Ground-state phase diagram of the Ising model on the two-sublattice honeycomb lattice

The infinite two-sublattice honeycomb lattice consists of the integer points (x, y) with x − y ≡ 1 (type A) or 2 (type B) mod 3, with metric R² = x² + xy + y². Each site has a spin σ = ±1, and H = Σ J σᵢσⱼ, counting each pair once, with couplings labelled by symmetry class.

class | R² | example | pairs per site
1 | 1 | (1,0) to (0,1), A–B | 3/2
2 | 3 | (1,0) to (0,2), A–A | 3/2
4 | 7 | (−2,0) to (0,1), A–B | 3

Bound the ground-state energy per site, E₀, for all real J₁, J₂ and J₄.

With spatial averages C = ⟨σᵢσⱼ⟩, the energy per site is E = (3/2)J₁C₁ + (3/2)J₂C₂ + 3J₄C₄. An inequality that holds in every state of a small cluster can be averaged over all the cluster's symmetry images. That makes it a linear constraint on these moments in any configuration, periodic or not. Below, a, b, c, … are the values on a cluster's sites, in order, and brackets give the classes of their pairs.

On the triangle a (1,0), b (0,1), c (0,2) [ab, bc in class 1; ac in 2], ⟨(a−b+c)²⟩ = 3 − 4C₁ + 2C₂ ≥ 1, as the sum is odd, so L₁ = 1 − 2C₁ + C₂ ≥ 0.
On the triangle a (0,−1), b (1,0), c (2,0) [bc in 1; ab in 2; ac in 4], (a−b+c)² ≥ 1 gives L₂ = 1 − C₁ − C₂ + C₄ ≥ 0.
On (1,0), (3,1), (0,2) [ac in 2; ab, bc in 4], (a−b+c)² ≥ 1 gives L₃ = 1 + C₂ − 2C₄ ≥ 0.
On the sites of L₃, (a+b+c)² ≥ 1 gives L₄ = 1 + C₂ + 2C₄ ≥ 0.
On (1,0), (−1,1), (0,2) [all pairs in class 2], (a+b+c)² ≥ 1 gives L₅ = 1 + 3C₂ ≥ 0.
On the sites of L₂, (b+c−a)² ≥ 1 gives L₆ = 1 + C₁ − C₂ − C₄ ≥ 0.
On the sites of L₁, (a+b+c)² ≥ 1 gives L₇ = 1 + 2C₁ + C₂ ≥ 0.
On a (2,−2), b (0,−1), c (1,−1), d (3,−1), e (−1,0), f (1,0), g (2,0), k (−1,1), l (0,1), m (2,1), o (−2,2), p (0,2), r (1,2), s (−1,3), add these lines, whose means follow the arrows:
  −5(kl + lp) − 6(bc + gm + ko + ps) − 7(be + cf + ek + fg + mr + pr) − 10(ac + dg) → −96C₁
  6(ad + bk + mp) + 5(ab + dm) − 2kp − 7(fk + fp) → 12C₂
  12(cp + gk) + 7(ep + kr) + 6(al + bg + bo + cm + dl + fo + fs + ms) + 5(ae + dr) → 96C₄
  6os + 2(ce + gr) − 5(cl + gl) → 0, in a further class 2′, with R² = 3
Over 2¹⁴ states the least sum is −84, so L₈ = 7 − 8C₁ + C₂ + 8C₄ ≥ 0.
On the sites of L₈, add:
  10(ac + dg) + 7(be + cf + ek + fg + mr + pr) + 6(bc + gm + ko + ps) + 5(kl + lp) → 96C₁
  6(ad + bk + mp) + 5(ab + dm) − 2kp − 7(fk + fp) → 12C₂
  −5(ae + dr) − 6(al + bg + bo + cm + dl + fo + fs + ms) − 7(ep + kr) − 12(cp + gk) → −96C₄
  6os + 2(ce + gr) − 5(cl + gl) → 0, in class 2′
Over 2¹⁴ states the least sum is −84, so L₉ = 7 + 8C₁ + C₂ − 8C₄ ≥ 0.

These enclose a polytope with 12 vertices. As E is linear, its least value at a vertex bounds E₀ from below.

vertex | k with Lₖ = 0 | C₁ | C₂ | C₄ | E
I | 1, 2, 3, 6 | 1 | 1 | 1 | (3J₁ + 3J₂ + 6J₄)/2
II | 2, 4, 6, 7 | −1 | 1 | −1 | (3J₂ − 3J₁ − 6J₄)/2
III | 1, 3, 5 | 1/3 | −1/3 | 1/3 | (J₁ − J₂ + 2J₄)/2
IV | 4, 5, 7 | −1/3 | −1/3 | −1/3 | (−J₁ − J₂ − 2J₄)/2
V | 2, 4, 8 | 1/3 | 1/9 | −5/9 | (3J₁ + J₂ − 10J₄)/6
VI | 3, 6, 9 | −1/3 | 1/9 | 5/9 | (J₂ + 10J₄ − 3J₁)/6
VII | 1, 4, 5 | 1/3 | −1/3 | −1/3 | (J₁ − J₂ − 2J₄)/2
VIII | 3, 5, 7 | −1/3 | −1/3 | 1/3 | (2J₄ − J₁ − J₂)/2
IX | 1, 2, 8 | 5/9 | 1/9 | −1/3 | (5J₁ + J₂ − 6J₄)/6
X | 6, 7, 9 | −5/9 | 1/9 | 1/3 | (J₂ + 6J₄ − 5J₁)/6
XI | 1, 4, 8 | 3/7 | −1/7 | −3/7 | (9J₁ − 3J₂ − 18J₄)/14
XII | 3, 7, 9 | −3/7 | −1/7 | 3/7 | (18J₄ − 9J₁ − 3J₂)/14

Periodic structures realize these:
I: σ = +1 everywhere.
II: σ = −1 on type A and σ = +1 on type B.
III: σ = −1 only where x − y ≡ 1, 2 mod 6 (4-site cell).
IV: σ = −1 only where x + y ≡ 0 mod 2 (4-site cell).
V: σ = −1 only where x − y ≡ 1, 2, 4 mod 9 (6-site cell).
VI: σ = +1 only where x − y ≡ 1, 5 mod 9 (6-site cell).
VII: σ = −1 only where y ≡ 0, 1 mod 4 (8-site cell).
VIII: σ = −1 only where 4x − y ≡ 1, 2, 4, 11 mod 12 (8-site cell).
IX: σ = −1 only where x + y ≡ 0, 1, 2 mod 6 (12-site cell).
X: σ = −1 only at (0,−1), (1,0), (2,0), (−1,1), (1,2), (0,4), with periods (3,−3), (3,3) (12-site cell).
XI: σ = +1 only where 4x − y ≡ 1, 2, 5, 7, 10, 11 mod 21 (14-site √7×√7 cell).
XII: σ = −1 only where 4x − y ≡ 1, 2, 4, 8, 11, 14, 16 mod 21 (14-site √7×√7 cell).

As all 12 are realized, the bound is always exact. A realized vertex is a ground state wherever no adjacent vertex (in brackets) is lower, for example:
VI: 3J₁ + 2J₂ + 2J₄ ≥ 0 (I), J₁ + 2J₄ ≤ 0 (X), 3J₁ + 8J₂ + 8J₄ ≤ 0 (XII).
VII: J₄ ≥ 0 (III), J₁ ≤ 0 (IV), J₁ + 2J₂ ≥ 2J₄ (XI).
VIII: J₁ ≥ 0 (III), J₄ ≤ 0 (IV), 2J₂ + 2J₄ ≥ J₁ (XII).
IX: J₁ + 2J₂ + 6J₄ ≥ 0 (I), J₁ + 2J₄ ≤ 0 (V), 2J₁ + 4J₂ + 3J₄ ≤ 0 (XI).
X: 2J₂ ≥ J₁ + 6J₄ (II), J₁ + 2J₄ ≥ 0 (VI), 2J₁ + 3J₄ ≥ 4J₂ (XII).
XI: 8J₂ ≥ 3J₁ + 8J₄ (V), 2J₄ ≥ J₁ + 2J₂ (VII), 2J₁ + 4J₂ + 3J₄ ≥ 0 (IX).
XII: 3J₁ + 8J₂ + 8J₄ ≥ 0 (VI), J₁ ≥ 2J₂ + 2J₄ (VIII), 4J₂ ≥ 2J₁ + 3J₄ (X).

The last table starts from the box in which each moment has its own range, and admits the Lₖ by cluster size. It counts the region's vertices and those that a structure realizes. The searches whose results were kept took 1 s.

inequalities | vertices | realized | relative volume
none | 8 | 2 | 6.49
up to 3 sites | 8 | 6 | 1.002
up to 14 sites | 12 | 12 | 1.000